Sturmian bounds for H₇⁶⁺ as a piece of the diamond lattice

Nuclei 1–7, each of charge 1, are fixed at (0,1,2), (1,0,1), (1,2,3), (2,1,0), (2,3,2), (3,2,1) and (4,3,0), in units of 1.5/√3. An electron in ℝ³, at distances r₁, …, r₇ from them, has H = −½Δ − 1/r₁ − … − 1/r₇ in atomic units. We enclose its ground energy E.

Bounds are rounded outwards (lower ones down, upper ones up), and the ratios Mv/v up for E's lower bound and down for its upper one. Gaps and percentages of −E come from the printed bounds.

The point group Cs makes the sites within {2,3} and {4,5} equivalent. The table gives the distances Rᵢⱼ, the potential of the other charges Zⱼ, and ⟨H⟩ (rounded up) in each nucleus's own 1s orbital. Distances, overlaps and matrices are shown rounded, but used unrounded.
site | to 1 | to 2 | to 3 | to 4 | to 5 | to 6 | to 7 | Σ Zⱼ/Rᵢⱼ | 1s energy
1 | 0 | 1.5 | 1.5 | 2.45 | 2.45 | 2.87 | 4.24 | 2.73 | −3.04
2 | 1.5 | 0 | 2.45 | 1.5 | 2.87 | 2.45 | 3.77 | 2.76 | −3.07
4 | 2.45 | 1.5 | 2.87 | 0 | 2.45 | 1.5 | 2.45 | 2.91 | −3.20
6 | 2.87 | 2.45 | 2.45 | 1.5 | 1.5 | 0 | 1.5 | 3.16 | −3.39
7 | 4.24 | 3.77 | 3.77 | 2.45 | 2.45 | 1.5 | 0 | 2.25 | −2.64
Site 6 gives E ≤ −3.39, and merging all 7 units of charge gives E ≥ −24.5.

In the inner product of −½Δ + k²/2, k/rᵢ = Σₙ Pᵢₙ/n, where Pᵢₙ projects on the n² Sturmians of shell n about site i (hydrogen orbitals, all with exponent k). So H ≥ −k²/2 exactly when K = Σ ZᵢPᵢₙ/n is at most k (Birman–Schwinger). Past shell N, replacing 1/n by 1/(N+1) raises K and gives a lower bound on E, while replacing it by 0 gives an upper bound. As Σₙ Pᵢₙ = 1, either leaves a finite matrix.

For N = 1, K ≤ 3.5 + ½Σ ZᵢPᵢ₁, and that sum's nonzero eigenvalues are those of Mᵢⱼ = S(Rᵢⱼ)Zⱼ, with the overlap S(R) = (1+kR)e^(−kR). For a positive v, the top one lies between the least and greatest (Mv)ᵢ/vᵢ (Collatz–Wielandt). At k = 4.1, S(1.5) = 0.015 and the rest are under 0.0005. Here are M, with its columns summed over equivalent sites, and a v:
M | 1 | 2,3 | 4,5 | 6 | 7 | v | Mv/v
1 | 1 | 0.031 | 0.001 | <0.001 | <0.001 | 1 | 1.032
2 | 0.015 | 1.000 | 0.015 | <0.001 | <0.001 | 1 | 1.032
4 | <0.001 | 0.015 | 1.000 | 0.015 | <0.001 | 1 | 1.033
6 | <0.001 | 0.001 | 0.031 | 1 | 0.015 | 1 | 1.047
7 | <0.001 | <0.001 | 0.001 | 0.015 | 1 | 1 | 1.017
So K ≤ 3.5 + 1.047/2 ≤ 4.1, and E ≥ −8.405.
For the upper bound, K ≥ Σ ZᵢPᵢ₁. At k = 1.73, S(1.5) = 0.268, S(2.45) = 0.076, S(2.87) = 0.041, S(3.77) = 0.011 and S(4.24) = 0.0054. Here are M, with its columns summed over equivalent sites, and a v:
M | 1 | 2,3 | 4,5 | 6 | 7 | v | Mv/v
1 | 1 | 0.537 | 0.151 | 0.041 | 0.005 | 2 | 1.732
2 | 0.268 | 1.076 | 0.310 | 0.076 | 0.011 | 2 | 1.734
4 | 0.076 | 0.310 | 1.076 | 0.268 | 0.076 | 2 | 1.767
6 | 0.041 | 0.151 | 0.537 | 1 | 0.268 | 2 | 1.863
7 | 0.005 | 0.022 | 0.151 | 0.268 | 1 | 1 | 1.894
So K reaches 1.732 ≥ 1.73, and E ≤ −1.49645.

More shells, with k tuned, give these bounds in interval arithmetic. Only functions invariant under Cs are needed, as the ground state is positive.
N | functions | tail 7/(N+1) | lower | upper | gap/(−E) | time
1 | 5 | 7/2 | −8.08 | −1.53 | 171% | 30 ms
2 | 22 | 7/3 | −4.87 | −2.36 | 66% | 30 ms
3 | 58 | 7/4 | −4.08 | −3.09 | 26% | 30 ms
4 | 120 | 7/5 | −3.91 | −3.54 | 9.7% | 40 ms
6 | 350 | 1 | −3.846 | −3.792 | 1.4% | 0.1 s
8 | 768 | 7/9 | −3.836 | −3.817 | 0.50% | 0.6 s
11 | 1870 | 7/12 | −3.8320 | −3.8249 | 0.19% | 5.4 s
From N = 6 to 11 the gap falls like N^−3.3. The upper bound passes site 6's −3.39 by N = 4. An uncertified Ritz calculation in 337 Gaussians gives −3.8294.

A cut only misprices the weight beyond it. Here, uncertified, are the N = 11 trial state's weights ⟨Pᵢₙ⟩ in percent, the Gaussians' ⟨1/rᵢ⟩ = −∂E/∂Zᵢ, and the same derivative of the N = 2 lower bound.
site | n=1 | 2 | 3 | 4 | 5 | 6 | n>6 | ⟨1/rᵢ⟩ | at N=2
1 | 6.4 | 15.7 | 25.7 | 26.1 | 16.2 | 5.8 | 4.1 | 0.563 | 1.12
2 | 8.0 | 18.5 | 28.1 | 25.5 | 13.2 | 3.7 | 3.0 | 0.605 | 1.14
4 | 14.8 | 27.3 | 30.6 | 18.6 | 5.6 | 1.4 | 1.7 | 0.741 | 1.22
6 | 25.0 | 31.5 | 24.5 | 12.7 | 3.9 | 1.1 | 1.3 | 0.881 | 1.40
7 | 1.6 | 7.4 | 20.6 | 29.6 | 22.1 | 10.4 | 8.3 | 0.442 | 0.981
So ⟨−½Δ⟩ ≈ −3.829 + 0.563 + 2×0.605 + 2×0.741 + 0.881 + 0.442 ≈ 0.75. Cutting only some sites from 8 shells to 2 drops the lower bound from −3.836 to −4.077 for {2,3} (6.3% of −E), −4.015 for {7} (4.7%), −3.967 for {1} (3.4%), −3.961 for {4,5} (3.3%) and −3.883 for {6} (1.2%).

Taking one nucleus away, with the others fixed, releases its repulsion less the rise in E:
removed | N | new E | repulsion lost | net energy released
1 | 9 | [−3.361, −3.349] | [2.7336, 2.7337] | [2.250, 2.270]
2 | 7 | [−3.332, −3.306] | [2.7628, 2.7629] | [2.236, 2.270]
4 | 7 | [−3.242, −3.212] | [2.9062, 2.9063] | [2.286, 2.324]
6 | 9 | [−3.184, −3.169] | [3.1646, 3.1647] | [2.501, 2.524]
7 | 16 | [−3.4352, −3.4332] | [2.2486, 2.2487] | [1.8498, 1.8590]
Losing nucleus 6 provably releases most among these.